A moment hierarchy for spins 1 on a ring of 14

All 14 sites have spin s = 1. H = Σ J Sᵢ·Sⱼ over 14 bonds:
J = 1 on 1–2, 1–14, 2–3, 3–4, 4–5, 5–6, 6–7, 7–8, 8–9, 9–10, 10–11, 11–12, 12–13, 13–14
It has 4,782,969 states and 28 site symmetries. Enclose its ground-state energy E₀.

Bounds are rounded outwards (lower ones down, upper ones up). Gaps and percentages come from the printed bounds.

Luttinger–Tisza. The matrix J has det(x − J) = (x + 2)(x − 2)(x³ − x² − 2x + 1)²(x³ + x² − 2x − 1)². Its lowest eigenvalue is −2, so J + μ ⪰ 0 for μ = 2. Then H + ½Σ μSᵢ² is a sum of squares, and E₀ ≥ −½Σ μ s(s+1) = −½(14×2×2) ≥ −28.000. With s² instead, unentangled states have ⟨H⟩ ≥ −14.000.

Or split H into solvable pieces and their symmetry images, and add up the minima. S(A) sums the spins on the sites A:
  0.5 S₁·S(2,14) ≥ −0.5×1×(2 + 1) = −1.5 [14 images]
Pairs in several pieces get their full J: 2×0.5 = 1 on 1–2 (and pairs equivalent by symmetry). So E₀ ≥ −14×1.5 = −21. Luttinger–Tisza's optimum would make 0.5 S₁·S(2,14) ≈ −2.00, below its minimum.

Singlets on 1–14, 2–3, 4–5, 6–7, 8–9, 10–11, 12–13 give E₀ ≤ −7×2 = −14.

Matrix-product states of spin 0 keeping 10, 30 and 100 multiplets (0.9 s) certify E₀ ≤ −19.647, −19.655 and −19.655. From below, minimize ⟨H⟩ over moments that obey ⟨O†O⟩ ≥ 0 for O in a growing span of operators, and two commutator conditions that any ground state meets. Quadratics are Sᵢ·Sⱼ, Sᵢ×Sⱼ and the symmetric traceless tensors SᵢᵃSⱼᵇ (also with i = j). Gaps are relative to the best trial energy, −19.655:
  the identity and the 14 spins, which is Luttinger–Tisza with the best μ (7 moments, <0.1 s): E₀ ≥ −28.000, gap 42%
  + quadratics on the 14 bonds (39 moments, <0.1 s): E₀ ≥ −20.250, gap 3.0%
  + quadratics on 28 pairs within distance 2 (77 moments, <0.1 s): E₀ ≥ −20.129, gap 2.4%
  + quadratics on all 91 pairs (194 moments, 0.3 s): E₀ ≥ −19.894, gap 1.2%
  + ⟨[H, Sᵢ·Sⱼ×Sₖ]⟩ = 0 (194 moments, 0.2 s): E₀ ≥ −19.885, gap 1.2%
  + ⟨[O†, [H, O]]⟩ ≥ 0 (194 moments, 0.6 s): E₀ ≥ −19.808, gap 0.78%
  + Sᵢ(Sⱼ·Sₖ) and Sᵢ·Sⱼ×Sₖ on connected sites (303 moments, 0.7 s): E₀ ≥ −19.711, gap 0.28%
So −1.4080 ≤ E₀/14 ≤ −1.4039. Entanglement gains at least −14 + 19.655 = 5.655, and the enclosure's width, 0.056, is 0.99% of that.

The quadratics gain 8.106 in reaching −19.894. That bound falls to −20.158 (3% of the gain lost) without Sᵢ·Sⱼ, falls to −22.782 (36% of the gain lost) without Sᵢ×Sⱼ and falls to −19.920 (under 1% of the gain lost) without the tensors.

Uncertified mean ⟨Sᵢ·Sⱼ⟩ in the last relaxation (trial state in brackets):
  distance 1: −1.408 (−1.404) on 14 pairs like 1–2
  distance 2: 0.768 (0.769) on 14 pairs like 1–3
  distance 3: −0.611 (−0.613) on 14 pairs like 1–4
  distance 4: 0.474 (0.474) on 14 pairs like 1–5
  distance 5: −0.412 (−0.415) on 14 pairs like 1–6
  distance 6: 0.370 (0.371) on 14 pairs like 1–7
  distance 7: −0.363 (−0.364) on 7 pairs like 1–8
The pieces' gap of 6.8% arises as the trial state's unrounded correlations give 0.5 S₁·S(2,14) ≈ −1.40 against −1.5.

With ⟨H⟩ at most the trial energy, quadratics and commutators certify that in any ground state ⟨Sᵢ·Sⱼ⟩, averaged over the 14 pairs like 1–3, is in [0.695, 0.826], out of [−2, 1]. Likewise S(S+1) ≤ 1.2, so the total spin is 0. As no loop is frustrated, Lieb–Mattis agrees.